H₆⁵⁺ as an even chain of six, lowest δ state: a lower bound from the local energy, built term by term

An electron moves around these fixed nuclei, with positions (x, y, z) in bohr:
  1: charge 1 at (0, 0, −35)
  2: charge 1 at (0, 0, −21)
  3: charge 1 at (0, 0, −7)
  4: charge 1 at (0, 0, 7)
  5: charge 1 at (0, 0, 21)
  6: charge 1 at (0, 0, 35)
E is the lowest level that is odd in x and y. In atomic units, without the constant repulsion between the nuclei, H = −∇²/2 + V, where V is the sum over the nuclei of −(charge)/(distance from the nucleus). The lowest such state is χ = xy times a positive function, as it has no nodes beyond those that its symmetry forces. Since ∇²χ = 0, ∇²(χf) = χΔf, where Δf = ∇²f + 2∇χ·∇f/χ.
A variational calculation with many Gaussians gives E ≈ −0.2792 (computed). The task is to prove a lower bound without a basis set.

Terms that are alike share a coefficient, and are written as sums:
  Σ is over all the nuclei
  Σ_A is over nuclei 1 and 6
  Σ_B is over nuclei 2 and 5
  Σ_C is over nuclei 3 and 4
  Σ_K is over the pairs (1, 2) and (6, 5), 14 apart
  Σ_L is over the pairs (2, 3) and (5, 4), 14 apart
  Σ_M is over the pair (3, 4), 14 apart
Inside a sum, a is the electron's distance from the first nucleus and b from the second. So |∇a| = 1 and Δa = 6/a, and c = ∇a·∇b is the cosine of the angle between the directions to the two nuclei. Also r² = x² + y² + z².

The local energy of φ = χ exp(−S) is
  W = Hφ/φ = V + ΔS/2 − |∇S|²/2.
For any state ψ of this symmetry, integration by parts gives ⟨ψ|H − W|ψ⟩ = ∫|∇ψ − ψ∇φ/φ|²/2 ≥ 0, so E ≥ inf W (Barta's inequality). Here S must be finite inside the region. It may have cusps, but no kink across a surface, which would add a delta function to W. W is concave in the coefficients of S, so optimizing them is a convex problem with one constraint for each configuration, and only a few constraints are active. Adding a multiple of f to S changes W at the rate Δf/2 − ∇S·∇f. It can raise the best bound by at most its coefficient times the sum of these rates, weighted by the active constraints' Lagrange multipliers. Limits are for ε → 0⁺. Where W diverges, the constraint is that its leading coefficient is not negative, and the rates are those of that coefficient. The rates use the printed coefficients. Multipliers and optimized values are only computed. The multipliers add up to 1, apart from those where W diverges, and negligible ones are left out. “Proved” means that W ≥ the bound was verified for all configurations by interval arithmetic on boxes, with 1/r as a coordinate far away, and with each pole bounded through its coefficient. Proved bounds are rounded down, and the gaps and their percentages come from the bounds and E as printed.

Start with S = α Σ_A(a) + β Σ_B(a) + γ Σ_C(a), a product of orbitals on all the nuclei. W's poles at the nuclei must not be negative, so α ≥ 1/3, β ≥ 1/3 and γ ≥ 1/3. But far away all the ∇a are parallel, so |∇S|² tends to at least 4, and the best bound is only −2. S needs each cusp only near its own nucleus.

Each new term comes from a scan of simple ones, with additive constants sized from the variational calculation. Every candidate in turn is added, with all the coefficients roughly optimized, and one is picked by how close its bound comes to the computed E, with a penalty for a long formula. The other candidates shown are sampled afterwards, favouring those that gain, but leaving out any that beat it or nearly tie. Pairs of the candidates shown are tried too, though some may be skipped. A pair is kept only if it looks clearly better than those tried that include the term picked and have no tiny coefficient. The search also tries dropping a term that it added earlier, or changing any additive constant in it. These tries are reported only when they are adopted.

Round 1. About 200 candidates are tried for a term δf, including these:
  f = ln(Σ_A(exp(−0.15a)) + Σ_B(exp(−0.15a)) + 2 Σ_C(exp(−0.15a))).
  f = ln(Σ(exp(−0.6a))), for which, with m for the sum, ∇m = Σ((−0.6 exp(−0.6a))∇a), Δm = Σ((0.36 − 3.6/a) exp(−0.6a)) and Δf = Δm/m − |∇m|²/m².
  f = Σ_M((a − b)⁴), Δf = Σ_M(24(a − b)³/a − 24(a − b)³/b + 24(1 − c)(a − b)²).
  f = ln(Σ_A(exp(−0.6a)) + 2 Σ_B(exp(−0.6a)) + Σ_C(exp(−0.6a))).
  f = ln(Σ(1/(300 + a²))), for which, with m for the sum, ∇m = Σ((−2a/(300 + a²)²)∇a), Δm = Σ(8a²/(300 + a²)³ − 14/(300 + a²)²) and Δf = Δm/m − |∇m|²/m².
With all the coefficients optimized again:
  f | best δ | bound
  ln(Σ_A(exp(−0.15a)) + Σ_B(exp(−0.15a)) + 2 Σ_C(exp(−0.15a))) | −2.8 | −0.2824
  ln(Σ(exp(−0.6a))) | −0.65 | −0.3210
  Σ_M((a − b)⁴) | −0.000063 | −0.7395
  ln(Σ_A(exp(−0.6a)) + 2 Σ_B(exp(−0.6a)) + Σ_C(exp(−0.6a))) | −0.64 | −0.3212
  ln(Σ(1/(300 + a²))) | no gain (meaning under about 1% of what is left to gain)
Keep ln(Σ_A(exp(−0.15a)) + Σ_B(exp(−0.15a)) + 2 Σ_C(exp(−0.15a))), so that S = α Σ_A(a) + β Σ_B(a) + γ Σ_C(a) + δ ln(Σ_A(exp(−0.15a)) + Σ_B(exp(−0.15a)) + 2 Σ_C(exp(−0.15a))).
With δ = −2.8, γ = −0.008, β = 0.1 and α = 0.016, E ≥ −0.2824 is proved, which leaves a gap of 0.0032 to the computed E.
At the optimum, the active constraints are:
  (1) (6.7, 0, 6.9), 6.7 from nucleus 4: multiplier 0.96
  (2) (0, 0, 42), 7.0 from nucleus 6: multiplier 0.02
  (3) (8, 0, 22), 8.1 from nucleus 5: multiplier 0.02

Round 2. About 190 candidates are tried for a term ηf, including these:
  f = ln(Σ_A(exp(−0.25a)) + 0.5 Σ_B(exp(−0.25a)) + Σ_C(exp(−0.25a))).
  f = Σ_K(ln(a + b)), Δf = Σ_K(6/(a(a + b)) + 6/(b(a + b)) − 2(1 + c)/(a + b)²).
  f = ln(Σ_A(exp(−0.4a)) + Σ_B(exp(−0.4a)) + 2 Σ_C(exp(−0.4a))).
  f = ln(Σ(1/(30 + a)⁴)), for which, with m for the sum, ∇m = Σ((−4/(30 + a)⁵)∇a), Δm = Σ(20/(30 + a)⁶ − 24/(a(30 + a)⁵)) and Δf = Δm/m − |∇m|²/m².
  f = Σ_M((a − b)²), Δf = Σ_M(28 − 12a/b − 12b/a − 4c).
  f = Σ_C(1/(50 + a²)), Δf = Σ_C(8a²/(50 + a²)³ − 14/(50 + a²)²).
One more from the sample is left out, because its weighted sum of rates is unreliable.
With all the coefficients optimized again:
  f | rates at (1), (2), (3) | weighted sum | best η | bound
  ln(Σ_A(exp(−0.25a)) + 0.5 Σ_B(exp(−0.25a)) + Σ_C(exp(−0.25a))) | −0.0043, 0.053, 0.023 | −0.0026 | −0.60 | −0.2810
  Σ_K(ln(a + b)) | −0.000061, −0.036, −0.0047 | −0.00087 | −0.46 | −0.2821
  ln(Σ_A(exp(−0.4a)) + Σ_B(exp(−0.4a)) + 2 Σ_C(exp(−0.4a))) | −0.012, 0.083, 0.038 | −0.0091 | −0.15 | −0.2811
  ln(Σ(1/(30 + a)⁴)) | 0.00073, 0.028, 0.0089 | 0.0014 | 1.6 | −0.2809
  Σ_M((a − b)²) | 0.22, −0.69, −0.022 | 0.20 | 0.00052 | −0.2823
  Σ_C(1/(50 + a²)) | 0.000068, 0.000035, 0.000091 | 0.000068 | 31 | −0.2814
Keep ln(Σ(1/(30 + a)⁴)), so that S = α Σ_A(a) + β Σ_B(a) + γ Σ_C(a) + δ ln(Σ_A(exp(−0.15a)) + Σ_B(exp(−0.15a)) + 2 Σ_C(exp(−0.15a))) + η ln(Σ(1/(30 + a)⁴)).
With η = 1.6, δ = −3.82, γ = −0.01, β = 0.065 and α = 0.025, E ≥ −0.281 is proved, which leaves a gap of 0.0018.

Round 3. About 190 candidates are tried for a term ζf, including these:
  f = ln(0.5 Σ_A(exp(−0.25a)) + Σ_B(exp(−0.25a)) + Σ_C(exp(−0.25a))).
  f = Σ_L(ln(200 + ab)), Δf = Σ_L(6a/(b(200 + ab)) + 6b/(a(200 + ab)) + 2c/(200 + ab) − a²/(200 + ab)² − b²/(200 + ab)² − 2abc/(200 + ab)²).
  f = Σ_L((a − b)²), Δf = Σ_L(28 − 12a/b − 12b/a − 4c).
  f = Σ_L((a − b)²/(a + b)²), Δf = Σ_L(12(a − b)/(a(a + b)²) − 12(a − b)/(b(a + b)²) + 4(1 − c)/(a + b)² − 12(a − b)²/(a(a + b)³) − 12(a − b)²/(b(a + b)³) + 12(1 + c)(a − b)²/(a + b)⁴).
With all the coefficients optimized again:
  f | best ζ | bound
  ln(0.5 Σ_A(exp(−0.25a)) + Σ_B(exp(−0.25a)) + Σ_C(exp(−0.25a))) | −0.18 | −0.28086
  Σ_L(ln(200 + ab)) | 0.67 | −0.28046
  Σ_L((a − b)²) | −0.00010 | −0.28092
  Σ_L((a − b)²/(a + b)²) | −0.027 | −0.28091
Keep Σ_L(ln(200 + ab)), so that S = α Σ_A(a) + β Σ_B(a) + γ Σ_C(a) + δ ln(Σ_A(exp(−0.15a)) + Σ_B(exp(−0.15a)) + 2 Σ_C(exp(−0.15a))) + η ln(Σ(1/(30 + a)⁴)) + ζ Σ_L(ln(200 + ab)).
With ζ = 0.7, η = 2.8, δ = −4.59, γ = −0.0565, β = 0.059 and α = 0.017, E ≥ −0.28053 is proved, which leaves a gap of 0.0013.
At the optimum, the active constraints are:
  (1) (8, 0, 7.2), 8.0 from nucleus 4: multiplier 0.89
  (2) (2, 0, 2), 5.4 from nucleus 4: multiplier 0.08
  (3) (0, 0, 13), 6.0 from nucleus 4: multiplier 0.03
  (4) (ε, 0, 7), on nucleus 4: εW → 3γ − 0.375δ − 0.249η + 0.21ζ − 1 (to three digits), multiplier 0.0093
  (5) (ε, 0, 35), on nucleus 6: εW → 3α − 0.389δ − 0.298η − 1 (to three digits), multiplier 0.00023

Round 4. About 190 candidates are tried for a term κf, including these:
  f = ln(2 Σ_A(exp(−0.25a)) + Σ_B(exp(−0.25a)) + Σ_C(exp(−0.25a))).
  f = ln(2 Σ_A(exp(−0.15a)) + Σ_B(exp(−0.15a)) + Σ_C(exp(−0.15a))).
  f = Σ_M(ln(a² + b²)), Δf = Σ_M(28/(a² + b²) − 4a²/(a² + b²)² − 4b²/(a² + b²)² − 8abc/(a² + b²)²).
  f = ln(Σ(exp(−0.3a))), for which, with m for the sum, ∇m = Σ((−0.3 exp(−0.3a))∇a), Δm = Σ((0.09 − 1.8/a) exp(−0.3a)) and Δf = Δm/m − |∇m|²/m².
  f = ln(Σ(exp(−0.15a))), for which, with m for the sum, ∇m = Σ((−0.15 exp(−0.15a))∇a), Δm = Σ((0.0225 − 0.9/a) exp(−0.15a)) and Δf = Δm/m − |∇m|²/m².
  f = Σ_L(1/(20 + ab)), Δf = Σ_L(−6a/(b(20 + ab)²) − 6b/(a(20 + ab)²) − 2c/(20 + ab)² + 2a²/(20 + ab)³ + 2b²/(20 + ab)³ + 4abc/(20 + ab)³).
One more from the sample is left out, because its weighted sum of rates is unreliable.
With all the coefficients optimized again:
  f | rates at (1), (2), (3), (4), (5) | weighted sum | best κ | bound
  ln(2 Σ_A(exp(−0.25a)) + Σ_B(exp(−0.25a)) + Σ_C(exp(−0.25a))) | 0.0166, −0.0747, −0.0683, −0.705, −0.739 | 0.000023 | no gain
  ln(2 Σ_A(exp(−0.15a)) + Σ_B(exp(−0.15a)) + Σ_C(exp(−0.15a))) | 0.0096, −0.044, −0.045, −0.35, −0.42 | 0.00032 | 1.2 | −0.28018
  Σ_M(ln(a² + b²)) | −0.0108, 0.116, −0.00000736, 0, 0 | −0.00033 | no gain
  ln(Σ(exp(−0.3a))) | 0.0192, −0.0886, −0.0758, −0.873, −0.887 | −0.00060 | no gain
  ln(Σ(exp(−0.15a))) | 0.0096, −0.045, −0.046, −0.35, −0.39 | 0.00022 | 1.6 | −0.28020
  Σ_L(1/(20 + ab)) | 0.00017, −0.00041, −0.0010, −0.10, 0 | −0.00084 | −1.2 | −0.28023
Keep ln(2 Σ_A(exp(−0.15a)) + Σ_B(exp(−0.15a)) + Σ_C(exp(−0.15a))), so that S = α Σ_A(a) + β Σ_B(a) + γ Σ_C(a) + δ ln(Σ_A(exp(−0.15a)) + Σ_B(exp(−0.15a)) + 2 Σ_C(exp(−0.15a))) + η ln(Σ(1/(30 + a)⁴)) + ζ Σ_L(ln(200 + ab)) + κ ln(2 Σ_A(exp(−0.15a)) + Σ_B(exp(−0.15a)) + Σ_C(exp(−0.15a))).
With κ = 1.2, ζ = 1, η = 2.1, δ = −5.26, γ = −0.08, β = 0.07 and α = 0.033, E ≥ −0.28024 is proved, which leaves a gap of 0.0010.

Round 5. About 180 candidates are tried for a term νf, including these:
  f = Σ_M(ln(200 + (a − b)²)), Δf = Σ_M(12(a − b)/(a(200 + (a − b)²)) − 12(a − b)/(b(200 + (a − b)²)) + 4(1 − c)/(200 + (a − b)²) + 8(a − b)²(c − 1)/(200 + (a − b)²)²).
  f = Σ_L(1/(a + b)), Δf = Σ_L(−6/(a(a + b)²) − 6/(b(a + b)²) + 4(1 + c)/(a + b)³).
  f = ln(Σ_A(exp(−0.6a)) + Σ_B(exp(−0.6a)) + 2 Σ_C(exp(−0.6a))).
  f = 1/(200 + r²), Δf = 8r²/(200 + r²)³ − 14/(200 + r²)².
  f = Σ_L(ln(a² + b²)), Δf = Σ_L(28/(a² + b²) − 4a²/(a² + b²)² − 4b²/(a² + b²)² − 8abc/(a² + b²)²).
  f = z²/(200 + r²), Δf = 2/(200 + r²) − 22z²/(200 + r²)² + 8r²z²/(200 + r²)³.
  f = ln(0.5 Σ_A(exp(−0.25a)) + Σ_B(exp(−0.25a)) + Σ_C(exp(−0.25a))).
With all the coefficients optimized again:
  f | best ν | bound
  Σ_M(ln(200 + (a − b)²)) | −0.25 | −0.27997
  Σ_L(1/(a + b)) | −3.6 | −0.28006
  ln(Σ_A(exp(−0.6a)) + Σ_B(exp(−0.6a)) + 2 Σ_C(exp(−0.6a))) | −0.012 | −0.28009
  1/(200 + r²) | no gain
  Σ_L(ln(a² + b²)) | no gain
  z²/(200 + r²) | −0.15 | −0.28016
  ln(0.5 Σ_A(exp(−0.25a)) + Σ_B(exp(−0.25a)) + Σ_C(exp(−0.25a))) | −0.22 | −0.28013
Keep Σ_M(ln(200 + (a − b)²)), so that S = α Σ_A(a) + β Σ_B(a) + γ Σ_C(a) + δ ln(Σ_A(exp(−0.15a)) + Σ_B(exp(−0.15a)) + 2 Σ_C(exp(−0.15a))) + η ln(Σ(1/(30 + a)⁴)) + ζ Σ_L(ln(200 + ab)) + κ ln(2 Σ_A(exp(−0.15a)) + Σ_B(exp(−0.15a)) + Σ_C(exp(−0.15a))) + ν Σ_M(ln(200 + (a − b)²)).
With ν = −0.25, κ = 1.1, ζ = 0.9, η = 1.6, δ = −4.5, γ = −0.049, β = 0.06 and α = 0.0631, E ≥ −0.28001 is proved, which leaves a gap of 0.00081.

So far, S = 0.0631 Σ_A(a) + 0.06 Σ_B(a) − 0.049 Σ_C(a) − 4.5 ln(Σ_A(exp(−0.15a)) + Σ_B(exp(−0.15a)) + 2 Σ_C(exp(−0.15a))) + 1.6 ln(Σ(1/(30 + a)⁴)) + 0.9 Σ_L(ln(200 + ab)) + 1.1 ln(2 Σ_A(exp(−0.15a)) + Σ_B(exp(−0.15a)) + Σ_C(exp(−0.15a))) − 0.25 Σ_M(ln(200 + (a − b)²))
gives E ≥ −0.28001. The gap is 0.29% of the binding energy, −E.

The search went further. Those steps are left out, as each gained little or was not proved, but they did lead to a better bound. The best one proved is E ≥ −0.2799, which leaves a gap of 0.00070, and comes from
  S = 0.1165 Σ_A(a) + 0.016 Σ_B(a) − 0.0339 Σ_C(a) − 4.402 ln(Σ_A(exp(−0.15a)) + Σ_B(exp(−0.15a)) + 2 Σ_C(exp(−0.15a))) + 1.7 ln(Σ(1/(30 + a)⁴)) + Σ_L(ln(200 + ab)) + 1.2 ln(2 Σ_A(exp(−0.15a)) + Σ_B(exp(−0.15a)) + Σ_C(exp(−0.15a))) − 0.4 Σ_M(ln(200 + (a − b)²)) − 50 Σ_K(1/(50 + ab)).